Sn–H stretches of diiodostannane with 2 quanta

In diiodostannane (SMILES [I][SnH2][I]), take 2 Sn–H bonds that share their Sn atom, and no other motion. With Δrᵢ a bond's extension and Morse parameters a = 1.34 Å⁻¹, let xᵢ = aᵢΔrᵢ ∈ ℝ, pᵢ = −i∂/∂xᵢ and yᵢ = 1 − exp(−xᵢ). Masses, angles and B3LYP/def2-SVP force constants, rounded, give in cm⁻¹

H = 30.3(p₁² + p₂²) − 0.21p₁p₂ + 30200(y₁² + y₂²) − 490y₁y₂.

With eigenvalues E₀ ≤ E₁ ≤ … counted by multiplicity, enclose the cluster E₃ to E₅, in which the bonds share 2 quanta. All claims are about this model, not about experiment.

Bounds, including derived ones and the highest Ritz value, are rounded outwards (lower ones down, upper ones up), and the fraction paid for each cross term is rounded up. Percentages come from the printed numbers.

Uncoupled, the Morse levels are 1913.175(v + ½) − 30.3(v + ½)². In products of those states the cluster's diagonal energies are 5542.0 for |20⟩, |02⟩; 5602.1 for |11⟩. Moving one quantum gives elements such as ⟨20|H|11⟩ = −14.5; for harmonic bonds 1 and 2 with a single quantum it would be −0.105·31.57 − 245/31.57 = −11.1, where 31.57 is √(30200/30.3). The eigenvalues of this block are the usual local-mode estimate, and are not bounds.

To count levels, pay for each cross term out of its two squares (2|ab| ≤ a² + b²). That leaves 0.996 of the pᵢ² terms and 0.991 of the yᵢ² terms, so H is at least a sum of Morse oscillators with levels 1900.734(v + ½) − 30.1788(v + ½)². It gives E₃ ≥ 5506, which is 29.3 too low. But it has just 6 states with at most 2 quanta, and the lowest of the others, |03⟩, proves E₆ ≥ 7225.6.

That is 1617 above the highest Ritz value in those 6 products, 5608.43, so Temple's inequality, with that Ritz vector's variance, gives E₅ ≥ 5608.34. For the other levels it would divide by spacings inside the cluster. Lehmann's method needs only the outer gap: if (H − λ)(H − 7225.6) is negative on a j-dimensional space, then E_(6−j) > λ. The table gives the distance between Lehmann's and Ritz's bounds before rounding (but with their floating-point margins), for three levels and for the widest in the cluster, which is also given relative to the cluster's spread of 73.1.

quanta in the basis | functions | E₀ | E₃ | E₅ | widest | widest/spread | time
≤ 2 | 6 | 0.00022 | 0.041 | 0.079 | 0.079 | 0.11% | 20 ms
≤ 4 | 15 | 1.2×10⁻⁶ | 0.0040 | 0.0033 | 0.0040 | 0.0055% | 20 ms
≤ 6 | 28 | 2.6×10⁻⁸ | 5.1×10⁻⁵ | 2.6×10⁻⁵ | 5.1×10⁻⁵ | 7.0×10⁻⁵% | 30 ms
≤ 8 | 45 | 2.2×10⁻⁸ | 8.4×10⁻⁷ | 3.9×10⁻⁷ | 8.4×10⁻⁷ | 1.1×10⁻⁶% | 30 ms

The best enclosures are 1897.89640 ≤ E₀ ≤ 1897.89641 and the following. The last column is the Ritz state's weight on products with all quanta in one bond, uncertified.

level | enclosure | block's eigenvalue | which is | weight
E₃ | [5535.26765, 5535.26766] | 5535.2894 | too high | 0.91
E₄ | [5542.25785, 5542.25786] | 5542.2952 | too high | 1.00
E₅ | [5608.37318, 5608.37319] | 5608.4085 | too high | 0.09

The same calculation encloses the lower clusters. The lowest 2 levels of a cluster span [21.097, 21.098] with 1 quantum and [6.9901, 6.9903] with 2. So for these Sn–H bonds the span provably shrinks from 1 to 2 quanta.

Gaps and ratios use the printed bounds unless stated. Intermediate decimals and uncertified values are each rounded from full precision.